Critical couplings of the well e^(−r) + 2e^(−3r/2), from Birman–Schwinger traces

In the continuum in three dimensions, H = −∇² − g v(r) (ħ = 1, mass ½), with v(r) = e^(−r) + 2e^(−3r/2). Bound states with ℓ = 0 appear at couplings g₁ < g₂ < …. Bound the first two from the sums Tₙ = Σⱼ gⱼ⁻ⁿ, then repeat for v multiplied by e^(−r) and for v multiplied by r.

Bounds are rounded outwards (lower ones down, upper ones up). Percentages come from the printed numbers.

At zero energy the reduced radial function obeys f″ = −g v f. Starting from f(∞) = 1, it is regular when the Jost function D(g) = f(0) vanishes. In f = Σ(−g)ⁿfₙ, with f₀ = 1, each fₙ₊₁ is v fₙ integrated twice from infinity. With D = Σ(−g)ⁿdₙ:

v f₀ = e^(−r) + 2e^(−3r/2)
f₁ = e^(−r) + 8e^(−3r/2)/9
d₁ = 1 + 8/9 = 17/9 ≈ 1.888889
v f₁ = e^(−2r) + 26e^(−5r/2)/9 + 16e^(−3r)/9
f₂ = e^(−2r)/4 + 104e^(−5r/2)/225 + 16e^(−3r)/81
d₂ = 1/4 + 104/225 + 16/81 = 7369/8100 ≈ 0.9097531
v f₂ = e^(−3r)/4 + 433e^(−7r/2)/450 + 2272e^(−4r)/2025 + 32e^(−9r/2)/81
f₃ = e^(−3r)/36 + 866e^(−7r/2)/11025 + 142e^(−4r)/2025 + 128e^(−9r/2)/6561
d₃ = 1/36 + 866/11025 + 142/2025 + 128/6561 = 6299873/32148900 ≈ 0.1959592
v f₃ = e^(−4r)/36 + 2957e^(−9r/2)/22050 + 22546e^(−5r)/99225 + 26204e^(−11r/2)/164025 + 256e^(−6r)/6561
f₄ = e^(−4r)/576 + 5914e^(−9r/2)/893025 + 22546e^(−5r)/2480625 + 104816e^(−11r/2)/19847025 + 64e^(−6r)/59049
d₄ = 1/576 + 5914/893025 + 22546/2480625 + 104816/19847025 + 64/59049 ≈ 0.02381242
d₅ ≈ 0.001854987, d₆ ≈ 0.0001004544

Decimals are shown rounded, and later steps use unrounded values. D is the determinant Π(1 − g/gⱼ) of a positive kernel, so T₁ = d₁, T₂ = d₁T₁ − 2d₂, and so on by Newton's identities:

T₂ = 289/81 − 7369/4050 = 7081/4050 ≈ 1.7483951
T₃ = 120377/36450 − 125273/72900 + 6299873/10716300 = 1163779/535815 ≈ 2.1719791
T₄ ≈ 4.10262725 − 1.59060780 + 0.37014517 − 0.09524970 ≈ 2.7869149
T₅ ≈ 3.5951179, T₆ ≈ 4.6422608

Positivity means Tₙ^(−1/n) < g₁ < Tₙ₋₁/Tₙ. By Bonferroni's inequalities, the first zero of D cut off at order n is a lower bound for odd n and an upper one for even n. A validated node count gives 0.774252240 < g₁ < 0.774252241, and brackets give each printed bound's relative error, from the middle of that interval.

n | Tₙ^(−1/n) | Tₙ₋₁/Tₙ | zero at order n
1 | 0.529 (32%) | none | 0.529 (32%)
2 | 0.756 (2.4%) | 1.081 (40%) | none
3 | 0.7721 (0.28%) | 0.805 (4.0%) | 0.7646 (1.2%)
4 | 0.77396 (0.038%) | 0.7794 (0.66%) | 0.77489 (0.082%)
5 | 0.774207 (0.0058%) | 0.77520 (0.12%) | 0.774225 (0.0035%)
6 | 0.7742450 (0.00094%) | 0.77444 (0.024%) | 0.77425307 (0.00011%)

Four traces also define a 2×2 Ritz problem, (T₁ − gT₂)(T₃ − gT₄) = (T₂ − gT₃)², or g² − 9.454319g + 6.740854 = 0. Its roots G₁ ≈ 0.77682 and G₂ ≈ 8.6775 give g₁ ≤ 0.7769, 1.9 times closer than T₃/T₄, and g₂ ≤ 8.68. Taking G₂⁻⁴ ≈ 0.000176 out of T₄ raises that trace's bound from 0.773960 to g₁ ≥ 0.773973, which removes 4.4% of its error. Taking G₁⁻² ≈ 1.65714 out of T₂ gives g₂ ≥ 3.31, which is 16% below the node count's g₂ ≈ 3.9605.

For v multiplied by e^(−r):
v f₀ = e^(−2r) + 2e^(−5r/2)
f₁ = e^(−2r)/4 + 8e^(−5r/2)/25
d₁ = 1/4 + 8/25 = 57/100 = 0.57
v f₁ = e^(−4r)/4 + 41e^(−9r/2)/50 + 16e^(−5r)/25
f₂ = e^(−4r)/64 + 82e^(−9r/2)/2025 + 16e^(−5r)/625
d₂ = 1/64 + 82/2025 + 16/625 = 264769/3240000 ≈ 0.08171883
v f₂ = e^(−6r)/64 + 4649e^(−13r/2)/64800 + 5396e^(−7r)/50625 + 32e^(−15r/2)/625
f₃ = e^(−6r)/2304 + 4649e^(−13r/2)/2737800 + 5396e^(−7r)/2480625 + 128e^(−15r/2)/140625
d₃ = 1/2304 + 4649/2737800 + 5396/2480625 + 128/140625 ≈ 0.005217587
d₄ ≈ 0.0001875772
T₂ = 3249/10000 − 264769/1620000 = 261569/1620000 ≈ 0.1614623
T₃ = 4969811/54000000 − 5030611/108000000 + 4666338499/298116000000 ≈ 0.06110657
T₄ ≈ 0.03483074 − 0.01319451 + 0.002974025 − 0.0007503088 ≈ 0.02385995
Then g² − 31.51643g + 73.94814 = 0, so 2.54442 ≤ g₁ ≤ 2.5532 and, from T₂, 11.1 ≤ g₂ ≤ 29.0.

For v multiplied by r:
v f₀ = r e^(−r) + 2r e^(−3r/2)
f₁ = (2 + r)e^(−r) + (32/27 + 8r/9)e^(−3r/2)
d₁ = 2 + 32/27 = 86/27 ≈ 3.185185
v f₁ = (2r + r²)e^(−2r) + (140r/27 + 26r²/9)e^(−5r/2) + (64r/27 + 16r²/9)e^(−3r)
f₂ = (7/8 + r + r²/4)e^(−2r) + (18688/16875 + 5296r/3375 + 104r²/225)e^(−5r/2) + (224/729 + 128r/243 + 16r²/81)e^(−3r)
d₂ = 7/8 + 18688/16875 + 224/729 = 8345983/3645000 ≈ 2.289707
d₃ ≈ 0.7086040, d₄ ≈ 0.1214491
T₂ = 7396/729 − 8345983/1822500 = 1127113/202500 ≈ 5.565990
T₃ = 48465859/2733750 − 358877269/49207500 + 47469005291333/22329822217500 ≈ 12.56138
T₄ ≈ 40.01032 − 12.74449 + 2.257035 − 0.4857966 ≈ 29.03707
Then g² − 5.890702g + 2.356620 = 0, so 0.430790 ≤ g₁ ≤ 0.43170 and, from T₂, 2.23 ≤ g₂ ≤ 5.46.

In these two cases node counts give g₁ ≈ 2.54526 and 0.430867, and g₂ ≈ 13.295 and 2.6195, so g₂/g₁ goes from 5.12 to 5.22 and 6.08. Bargmann's 1/T₁ now falls short of g₁ by 31% and 27%, and T₂^(−1/2) by 2.2% and 1.6%.